Density-matrix bounds for alane (AlH₃) as the Al–H1 bond stretches, (6e, 7o)

The model geometry is planar D3h, with these bond lengths in Å: each Al–H 1.59. From there Al–H1 is set to r = 1.4, 1.59, 1.9, 2.3, 2.7, 3.2 and 4 Å, the pieces moving rigidly. At each point H is the Coulomb Hamiltonian of 6 electrons in the 7 natural orbitals of a ¹A₁ CASSCF/cc-pVDZ solution, with 5 inner orbitals (3 a₁, 1 b₁, 1 b₂) kept full. This finite model is defined by its integrals in double precision, and its lower bounds say nothing about the continuum.

Orbitals at 1.59 Å (C2v labels; main atomic weights; outer means beyond the valence shells):
1 (a₁): σ(Al–H); Al 3s 48%, H1 1s 26%
2 (b₂): σ(Al–H2, Al–H3); H2/H3 1s 62%, Al 3p 37%
3 (a₁): σ(Al–H1); Al 3p 36%, H1 1s 32%, H2/H3 1s 30%
4 (a₁): σ*(Al–H); Al 3s 49%, H2/H3 1s 31%
5 (a₁): σ*(Al–H1); Al 3p 55%, H1 1s 24%
6 (b₂): σ*(Al–H2, Al–H3); Al 3p 55%, H2/H3 1s 36%
7 (b₁): partly outer Al p

E(r) is H's lowest singlet eigenvalue, in millihartree (mEh) from −243.631 hartree. The correlation energy will mean its depth below the restricted Hartree–Fock solution of H that is reached from Φ, the closed-shell determinant of these orbitals with most weight in that state. How do the lower bounds hold up along this path, and do MP2 or coupled cluster fall below them?

Energy bounds are rounded outwards (lower ones down, upper ones up), and MP2, CCSD and CCSD(T) energies towards E. The bounds' gaps, and the percentages that follow, come from the printed numbers.

⟨H⟩ is linear in the one- and two-electron density matrices (the moments), so its minimum under conditions that every state obeys is a lower bound, here certified in interval arithmetic. The minimizing moments are called the optimum. With annihilators a, occupations n = a†a and their total N, ⟨B†B⟩ ≥ 0 for any linear combination B of monomials aa (D), a†a† (Q) or a†a (G). For aaa (T1) or a†aa (T2), the three-electron terms cancel in ⟨B†B + BB†⟩ ≥ 0. The moments are spin-invariant, and obey the sum rules ⟨X(N − 6)⟩ = ⟨XS_z⟩ = 0 for X = 1 or a†a.

Full CI gives the trial state Ψ (¹A₁), which is numerically exact, so the gaps below are the lower bounds' own slack.
r | natural occupations | weight of Φ | correlation energy | E ≤
1.4 Å | 1.99 1.98 1.97 0.03 0.02 0.01 0.00 | 0.97 | 42.7 | −31.593
1.59 Å | 1.98 1.97 1.97 0.03 0.02 0.02 0.00 | 0.97 | 44.7 | −44.895
1.9 Å | 1.98 1.97 1.96 0.05 0.02 0.02 0.00 | 0.96 | 50.3 | −32.578
2.3 Å | 1.98 1.97 1.91 0.10 0.02 0.02 0.01 | 0.93 | 60.7 | 1.044
2.7 Å | 1.98 1.97 1.82 0.19 0.03 0.02 0.01 | 0.88 | 75.5 | 32.039
3.2 Å | 1.98 1.97 1.62 0.38 0.03 0.02 0.01 | 0.79 | 102 | 57.565
4 Å | 1.98 1.97 1.28 0.72 0.03 0.02 0.01 | 0.62 | 152 | 72.269

Lower bounds, with each gap as a share of the correlation energy:
r | DQ | DQG | DQG+T1 | DQG+T1+T2
1.4 Å | −60.0 (67%) | −34.86 (7.7%) | −32.209 (1.4%) | −31.620 (0.063%)
1.59 Å | −74.9 (67%) | −48.30 (7.6%) | −45.588 (1.6%) | −44.924 (0.065%)
1.9 Å | −65.2 (65%) | −36.25 (7.3%) | −33.425 (1.7%) | −32.613 (0.070%)
2.3 Å | −34.7 (59%) | −3.06 (6.8%) | −0.040 (1.8%) | 0.996 (0.079%)
2.7 Å | −8.8 (54%) | 27.37 (6.2%) | 30.673 (1.8%) | 31.974 (0.086%)
3.2 Å | 2.0 (54%) | 51.56 (5.9%) | 55.47 (2.1%) | 57.469 (0.094%)
4 Å | 15.1 (38%) | 66.01 (4.1%) | 69.81 (1.6%) | 72.157 (0.074%)
mean seconds | 0.03 | 0.06 | 0.1 | 0.6

Next is the DQG optimum, uncertified. An eigenvalue is the least value of a condition's mean square over B with coefficients of norm 1 (– if above −10⁻⁵).
r | DQG gap | largest difference from Ψ's occupations | T1 eigenvalue | T2 eigenvalue | gap closed by T1
1.4 Å | 3.267 | 0.0026 | −0.0047 | −0.0076 | 81%
1.59 Å | 3.405 | 0.0029 | −0.0050 | −0.0082 | 80%
1.9 Å | 3.672 | 0.0032 | −0.0050 | −0.0086 | 77%
2.3 Å | 4.104 | 0.0046 | −0.0059 | −0.0094 | 74%
2.7 Å | 4.669 | 0.0067 | −0.0071 | −0.011 | 71%
3.2 Å | 6.005 | 0.013 | −0.0087 | −0.013 | 65%
4 Å | 6.259 | 0.014 | −0.0090 | −0.013 | 61%

At 1.59 Å, Ψ has the leading weights |2220000⟩ 0.965, |1211100⟩ 0.0052, |2111010⟩ 0.0046 (digits are occupations of that point's natural orbitals, in order). The DQG optimum violates T1, for example on orbitals 1 [σ(Al–H)], 2 [σ(Al–H2, Al–H3)], 3 [σ(Al–H1)], 4 [σ*(Al–H)] and 5 [σ*(Al–H1)]. Take B₁ = a₅↓a₂↑a₁↑ and B₂ = a₄↓a₃↑a₂↑ (braces are anticommutators).
rounded mean of | Ψ | DQG
{B₁†, B₁} = n₁↑n₂↑n₅↓ + (1−n₁↑)(1−n₂↑)(1−n₅↓) = 1 − n₁↑ − n₂↑ − n₅↓ + n₁↑n₂↑ + n₁↑n₅↓ + n₂↑n₅↓ | 0.0039 | 0.0050
{B₂†, B₂} = n₂↑n₃↑n₄↓ + (1−n₂↑)(1−n₃↑)(1−n₄↓) | 0.0036 | 0.0004
{B₁†, B₂} = −[n₂↑ + (1−n₂↑)]a†₁↑a†₅↓a₄↓a₃↑ = −a†₁↑a†₅↓a₄↓a₃↑ | 0.0036 | 0.0030
In the last column the cross term's size exceeds the Cauchy–Schwarz limit √(0.0050×0.0004) = 0.0014. For B = B₁ − 2B₂, ⟨B†B + BB†⟩ = 0.0050 + 4×0.0004 − 4×0.0030 = −0.0054, against 0.0039 in Ψ. Alone, this 2×2 block gives E ≥ −48.27, closing 0.9% of the gap.

That optimum also violates T2, for example on orbitals 1 [σ(Al–H)], 2 [σ(Al–H2, Al–H3)] and 3 [σ(Al–H1)]. Take B₁ = a†₃↓a₂↑a₁↑ and B₂ = a†₁↓a₃↑a₂↑.
rounded mean of | Ψ | DQG
{B₁†, B₁} = n₁↑n₂↑(1−n₃↓) + (1−n₁↑)(1−n₂↑)n₃↓ = n₃↓ + n₁↑n₂↑ − n₁↑n₃↓ − n₂↑n₃↓ | 0.0066 | 0.0078
{B₂†, B₂} = (1−n₁↓)n₂↑n₃↑ + n₁↓(1−n₂↑)(1−n₃↑) | 0.0035 | 0.0013
{B₁†, B₂} = [n₂↑ + (1−n₂↑)]a†₁↑a†₁↓a₃↓a₃↑ = a†₁↑a†₁↓a₃↓a₃↑ | 0.0046 | 0.0046
In the last column the cross term's size exceeds the Cauchy–Schwarz limit √(0.0078×0.0013) = 0.0032. For B = B₁ − 2B₂, ⟨B†B + BB†⟩ = 0.0078 + 4×0.0013 − 4×0.0046 = −0.0054, against 0.0022 in Ψ. Alone, this 2×2 block gives E ≥ −48.28, closing 0.6% of the gap.

At 4 Å, where the DQG gap is largest in mEh, Ψ has the leading weights |2220000⟩ 0.623, |2202000⟩ 0.348, |1120110⟩ 0.0044. The DQG optimum violates T1, for example on orbitals 1, 2 [σ(Al–H2, Al–H3)], 5, 6 [σ*(Al–H2, Al–H3)] and 7 [Al 3pπ]. Take B₁ = a₇↑a₆↑a₂↓ and B₂ = a₇↑a₅↑a₁↓.
rounded mean of | Ψ | DQG
{B₁†, B₁} = n₂↓n₆↑n₇↑ + (1−n₂↓)(1−n₆↑)(1−n₇↑) = 1 − n₂↓ − n₆↑ − n₇↑ + n₂↓n₆↑ + n₂↓n₇↑ + n₆↑n₇↑ | 0.0093 | 0.0052
{B₂†, B₂} = n₁↓n₅↑n₇↑ + (1−n₁↓)(1−n₅↑)(1−n₇↑) | 0.0041 | −0.0005
{B₁†, B₂} = [n₇↑ + (1−n₇↑)]a†₂↓a†₆↑a₅↑a₁↓ = a†₂↓a†₆↑a₅↑a₁↓ | −0.0050 | −0.0032
The last column's −0.0005 for B₂ is already impossible, and the cross term makes it worse. For B = B₁ + 2B₂, ⟨B†B + BB†⟩ = 0.0052 − 4×0.0005 − 4×0.0032 = −0.0096, against 0.0057 in Ψ. Alone, this 2×2 block gives E ≥ 66.18, closing 2.7% of the gap.

That optimum also violates T2, for example on orbitals 1, 2 [σ(Al–H2, Al–H3)] and 7 [Al 3pπ]. Take B₁ = a†₁↓a₇↓a₂↑ and B₂ = a†₂↓a₇↓a₁↑.
rounded mean of | Ψ | DQG
{B₁†, B₁} = (1−n₁↓)n₂↑n₇↓ + n₁↓(1−n₂↑)(1−n₇↓) = n₁↓ − n₁↓n₂↑ − n₁↓n₇↓ + n₂↑n₇↓ | 0.0132 | 0.0103
{B₂†, B₂} = n₁↑(1−n₂↓)n₇↓ + (1−n₁↑)n₂↓(1−n₇↓) | 0.0041 | 0.0006
{B₁†, B₂} = −[n₇↓ + (1−n₇↓)]a†₂↑a†₂↓a₁↓a₁↑ = −a†₂↑a†₂↓a₁↓a₁↑ | −0.0055 | −0.0055
In the last column the cross term's size exceeds the Cauchy–Schwarz limit √(0.0103×0.0006) = 0.0025. For B = B₁ + 2B₂, ⟨B†B + BB†⟩ = 0.0103 + 4×0.0006 − 4×0.0055 = −0.0093, against 0.0076 in Ψ. Alone, this 2×2 block gives E ≥ 66.11, closing 1.6% of the gap.

MP2, CCSD (iterated from the CISD amplitudes) and CCSD(T) are floating-point values for the same H, on the restricted Hartree–Fock solution that Φ relaxes to.
r | HOMO–LUMO gap (hartree) | MP2 | CCSD | CCSD(T)
1.4 Å | 0.78 | −17.3 | −31.418 | −31.533
1.59 Å | 0.77 | −29.5 | −44.697 | −44.825
1.9 Å | 0.71 | −14.2 | −32.32 | −32.484
2.3 Å | 0.55 | 25.3 | 1.44 | 1.191
2.7 Å | 0.42 | 64.9 | 32.72 | 32.27
3.2 Å | 0.31 | 105.5 | 59.22 | 58.05
4 Å | 0.21 | 140.7 | 75.5 | 72.460
All the values shown lie above the upper bounds, and so above E.

One point's lower bound and another's upper bound enclose E(4 Å) − E(1.59 Å), which the trial energies put at 117.164.
conditions | at least | at most | width over that
DQG | 66.01 − (−44.895) = 110.905 | 72.269 − (−48.30) = 120.569 | 8.2%
DQG+T1 | 69.81 − (−44.895) = 114.705 | 72.269 − (−45.588) = 117.857 | 2.7%
DQG+T1+T2 | 72.157 − (−44.895) = 117.052 | 72.269 − (−44.924) = 117.193 | 0.12%
DQG proves that 1.59 Å is the lowest of these points in this orbital space, whereas DQ cannot rule out 1.4 Å or 1.9 Å.